Rydberg blockade on a 5×4 array, at detuning Δ = 0

20 atoms sit on a square grid of spacing 1:
  1  2  3  4
  5  6  7  8
  9 10 11 12
 13 14 15 16
 17 18 19 20
A radius of 1.2 blockades 31 pairs. No such pair may be doubly excited. In units of half the Rabi frequency, H = −Σ σˣᵢ − Δk on the allowed configurations, where k counts excited atoms and Δ = 0. Bound the lowest energy E₀.

Bounds, including those on Hψ/ψ, ⟨k⟩ and the cliques' levels, are rounded outwards (lower ones down, upper ones up). Widths come from the printed bounds.

Keeping the blockade only inside the cliques {1,2}, {3,7}, {4,8}, {5,6}, {9,13}, {10,14}, {11,12}, {15,19}, {16,20}, {17,18} enlarges the space, which can only lower the energy. Each clique is then a superatom whose drive grows as √size, with lowest level −√2 > −1.415, so E₀ ≥ −10×1.415 = −14.15.

Off-diagonal elements are ≤ 0, so E₀ ≥ min Hψ/ψ for any ψ > 0 (Barta). The N(k) configurations with k excitations leave at most F(k) atoms free to be excited. Take ψ = 0.71ᵏ. Then Hψ/ψ (last column) is lowest for an excited set that leaves the most free:
k | N | such a set | its free atoms | F | −k/0.71 − 0.71F ≥
0 | 1 | {} | {1…20} | 20 | −14.2
1 | 20 | {1} | {3,4,6…20} | 17 | −13.48
2 | 159 | {1,3} | {6,8…20} | 14 | −12.76
3 | 652 | {1,3,6} | {8,9,11…20} | 12 | −12.75
4 | 1502 | {1,3,6,8} | {9,11,13…20} | 10 | −12.74
5 | 1998 | {1,3,6,8,9} | {11,14…20} | 8 | −12.73
6 | 1537 | {1,3,6,8,9,11} | {14,16…20} | 6 | −12.72
7 | 678 | {1,3,6,8,9,11,14} | {16,17,19,20} | 4 | −12.7
8 | 170 | {1,3,6,8,9,11,14,17} | {16,19,20} | 3 | −13.4
9 | 24 | {1,3,6,8,9,11,14,16,17} | {19} | 1 | −13.39
10 | 2 | {1,3,6,8,9,11,14,16,17,19} | {} | 0 | −14.09
So this ψ gives E₀ ≥ −14.20. From above, ψ = 0.6ᵏ weights the rows by N×0.36ᵏ, mostly k = 1 (7.2%), k = 2 (20.5%), k = 3 (30.3%), k = 4 (25.1%), k = 5 (12.0%) and k = 6 (3.3%). The unrounded weights give ⟨k⟩ ≥ 3.236, so E₀ ≤ −(2/0.6)⟨k⟩ ≤ −10.78.

Now let ψ be any function of k. Barta gives E₀ ≥ −12.76 if every ratio r(k) = ψ(k+1)/ψ(k) has F(k)r(k) ≤ 12.76 − k/r(k−1). Rounding each down:
  r(0) = 12.76/20 → 0.638
  r(1) = (12.76 − 1/0.638)/17 → 0.65838
  r(2) = (12.76 − 2/0.65838)/14 → 0.69444
  r(3) = (12.76 − 3/0.69444)/12 → 0.70333
  r(4) = (12.76 − 4/0.70333)/10 → 0.70727
  r(5) = (12.76 − 5/0.70727)/8 → 0.71132
  r(6) = (12.76 − 6/0.71132)/6 → 0.72082
  r(7) = (12.76 − 7/0.72082)/4 → 0.7622
  r(8) = (12.76 − 8/0.7622)/3 → 0.75468
  r(9) = (12.76 − 9/0.75468)/1 → 0.83441
and finally 12.76 − 10/0.83441 ≈ 0.78 ≥ 0. This is a tridiagonal eigenproblem with squared off-diagonals (k+1)F(k) = 20, 34, 42, 48, 50, 48, 42, 32, 27, 10. Rayleigh's upper bound replaces F(k) by its mean (k+1)N(k+1)/N(k), giving 20, 2²×159/20 ≈ 31.8, 3²×652/159 ≈ 36.9, 4²×1502/652 ≈ 36.9, 5²×1998/1502 ≈ 33.3, 6²×1537/1998 ≈ 27.7, 7²×678/1537 ≈ 21.6, 8²×170/678 ≈ 16.0, 9²×24/170 ≈ 11.4, 10²×2/24 ≈ 8.33.

Barta's and Rayleigh's bounds, each optimized separately, with parameters counted after symmetry and widths relative to the 10.9987 that driving provably gains:
  ψ(k), from the two tridiagonal eigenvalues (10 parameters): [−12.7598, −10.8199], 18%
  a factor per excited atom (6 parameters): [−14.1422, −10.8311], 30%
  × a function of k (15 parameters): [−12.7598, −10.8527], 17%
  × a factor per free atom (21 parameters, 0.2 s): [−11.4545, −10.9709], 4.4%
  × pair factors at distance 2 in the blockade graph (33 parameters, 0.4 s): [−11.3054, −10.9761], 3.0%
  eigenvector (all 6743 configurations): [−10.9988, −10.9987]

Eigenvectors also give E₀ ≥ −10.1403 at Δ = −0.25 and −12.0006 at 0.25. By concavity in Δ, the ground state's ⟨k⟩ lies between 4(10.9987 − 10.1403) = 3.4336 and 4(12.0006 − 10.9987) = 4.0076.